The best shape of cluster for the Kondo–Hubbard model on the hexagonal close-packed lattice at n = 1

Spin-½ electrons move on an infinite three-dimensional lattice with sites A and B in each cell. Each site i also has a localized spin ½, labelled i′. Each cell's bonds, with the far end's cell offset in brackets, are of two types:
  α: A–B, B–A(1,0,0), B–A(0,1,0), B–A(0,0,1), B–A(1,0,1), B–A(0,1,1)
  β: A–A(1,0,0), B–B(1,0,0), A–A(0,1,0), B–B(0,1,0), A–A(1,−1,0), B–B(1,−1,0)
Each site has twelve bonds.

  H = −Σ_bonds t T_ij + Σ_sites [U d_i + J_K S_i·S_i′],

with T_ij = Σ_σ (c†_iσ c_jσ + h.c.), n_i = n_i↑ + n_i↓, d_i = n_i↑ n_i↓ and S_i the spin at i. Here t = 1, U = 8 and J_K = 6. There is n = 1 electron per site, and e is the ground-state energy per site.

Which of these clusters of four sites gives the highest lower bound on e? Sites are named by position, so B100 is site B of cell (1,0,0).
  (a) A010 B010 A011 A100
  (b) A021 B110 A111 A201
  (c) A010 B010 A011 B100
  (d) A000 B000 A010 A101
  (e) A010 B010 A020 A100
  (f) A000 B000 B010 B100
  (g) A010 B010 A100 A110
  (h) B000 A001 B001 A011
  (i) A000 B000 A010 A100

Bounds are rounded outwards (lower ones down, upper ones up). Gaps come from the printed numbers.

Averaging a ground state over the lattice's symmetries keeps its energy and gives equivalent terms equal means. All sites are equivalent. So if a cluster operator h has the same total coefficient, for each type of term, as one cell of H − μ Σ n_i, then 2e − 2μ = ⟨h⟩, which is at least the lowest level λ of h over all sectors of particle number and Sᶻ. Each bound has its own best μ, and a cluster's means refer to a mixture of the lowest states of h with the right density. A cell has six α bonds and six β bonds, so with the sites numbered as listed, equal weights are:
cluster | bonds | shape | weight of a bond (α, β) | of a site
(a) | α 12 23, β 14 | path | 3, 6 | 1/2
(b) | α 23, β 13 34 | star | 6, 3 | 1/2
(c) | α 12 23, β 24 | star | 3, 6 | 1/2
(d) | α 12 23 24, β 13 | triangle, one dangling site | 2, 6 | 1/2
(e) | α 12 23, β 13 14 | triangle, one dangling site | 3, 3 | 1/2
(f) | α 12, β 23 24 34 | triangle, one dangling site | 6, 2 | 1/2
(g) | α 12 24, β 13 14 34 | two triangles | 3, 2 | 1/2
(h) | α 12 14 23 34, β 24 | two triangles | 3/2, 6 | 1/2
(i) | α 12 23 24, β 13 14 34 | complete graph | 2, 2 | 1/2

Upper bounds come from trial states. Uncorrelated sites, filled at random so as to minimize just the on-site terms, have energy −4.5. A Fermi sea among frozen local spins (hardly any net spin) gives e ≤ −2.1479. Separate rods holding 1/3 of the bonds, in matrix-product states of bond dimension 50, give e ≤ −4.6189. A gap is the distance from a lower bound to −4.6189, relative to the energy −4.5 + 4.6189 = 0.1189 gained over the uncorrelated sites.

Each bound is at its best μ. N lists the particle numbers in one optimal mixture, with uncertified probabilities.
cluster | equal weights | optimized weights | gap | N | seconds
(a) | −8.7285 | −7.5937 | 2502% | 3 (0.035), 4 (0.929), 5 (0.036) | 0.5
(b) | −8.4547 | −6.7702 | 1809% | 2 (0.006), 3 (0.078), 4 (0.830), 5 (0.081), others (0.005) | 0.6
(c) | −8.4547 | −6.7702 | 1809% | 2 (0.006), 3 (0.078), 4 (0.830), 5 (0.081), others (0.005) | 0.6
(d) | −8.2241 | −6.9476 | 1959% | 3 (0.083), 4 (0.834), 5 (0.083) | 0.3
(e) | −6.9552 | −6.3855 | 1486% | 3 (0.067), 4 (0.866), 5 (0.067) | 0.5
(f) | −8.2413 | −6.7404 | 1784% | 4 | 0.6
(g) | −6.4653 | −6.2277 | 1353% | 3 (0.035), 4 (0.930), 5 (0.035) | 0.3
(h) | −7.9988 | −6.4911 | 1575% | 4 | 0.3
(i) | −5.9615 | −5.9615 | 1129% | 4 | 0.1

Cluster (i) is best either way.

The weights of (a), at μ = 4, round to
  h = −5.57 T_12 − 0.43 T_23 − 6 T_14 + 10.38 S_1·S_1′ + 0.9 S_2·S_2′ + 0.72 S_4·S_4′ + 14.82 d_1 + 1.57 d_2 − 0.21 d_3 − 0.18 d_4 − 7.41 n_1 − 0.78 n_2 + 0.1 n_3 + 0.09 n_4.
With 0, 1, 2, … electrons the lowest levels are about 0.00, −18.82, −22.40, −23.184, −23.187, −23.193, −22.40, −18.82, 0.00. The proved minimum gives e ≥ [−23.1926 + 4 × 2]/2 = −7.5963. A separate certificate, not shown, has less rounded coefficients, and its own minimum over all particle numbers gives −7.5937.

The weights of (g), at μ = 4.23, round to
  h = −6(T_12 + T_24)/2 − 2.96(T_13 + T_34)/2 − 3.04 T_14 + 9.54(S_1·S_1′ + S_4·S_4′)/2 + 2.46 S_2·S_2′ + 12.5(d_1 + d_4)/2 + 3.63 d_2 − 0.13 d_3 − 6.19(n_1 + n_4)/2 − 2.25 n_2 − 0.02 n_3.
The levels are about 0.00, −11.37, −18.50, −20.912, −20.915, −20.915, −17.97, −10.24, −0.92. The proved minimum gives e ≥ [−20.9154 + 4.23 × 2]/2 = −6.2277.

For (i), at μ = 0, h is the sum over rows of the coefficient times the average of the operators.
operators | equal share | mean at equal shares (uncertified) | optimized coefficient, rounded
S_i·S_i′, total 12:
  S_1·S_1′, S_3·S_3′, S_4·S_4′ | 3/4 | −0.62 | 9
  S_2·S_2′ | 1/4 | −0.62 | 3
d_i, total 16:
  d_1, d_3, d_4 | 3/4 | 0.07 | 12
  d_2 | 1/4 | 0.07 | 4
The terms that leave no choice add −6(T_12 + T_23 + T_24)/3 − 6(T_13 + T_14 + T_34)/3.
The levels are about 0.00, −7.36, −11.86, −11.84, −11.923, −7.58, −0.50, 7.75, 16.00. The proved minimum gives e ≥ −11.9229/2 ≥ −5.9615.

The gap 1.3426 of (i) splits among the terms of H by the difference of their uncertified means:
term | coefficient per site | mean in the bound | in the best trial state | part of the gap
T_ij on α bonds | −3 | 0.46597 | 0.04004 | 1.278
T_ij on β bonds | −3 | 0.46597 | 0.04007 | 1.278
S_i·S_i′ | 6 | −0.62017 | −0.73911 | −0.714
d_i | 8 | 0.06943 | 0.00700 | −0.499

Two shapes can share H, each adding its own λ. Pairing (i) with (a), (b), (c), (d), (e), (f), (g) or (h) gains nothing at this precision.

Result: −5.9615 ≤ e ≤ −4.6189, a gap of 1129%. The lower bound comes from cluster (i), as worked above.

With J_K and U tripled, the optimized bounds become (a) −14.2513, (b) −14.0565, (c) −14.0565, (d) −14.2179, (e) −14.0325, (f) −14.0565, (g) −14.0287, (h) −14.0505 and (i) −13.9787, so the lead is unchanged.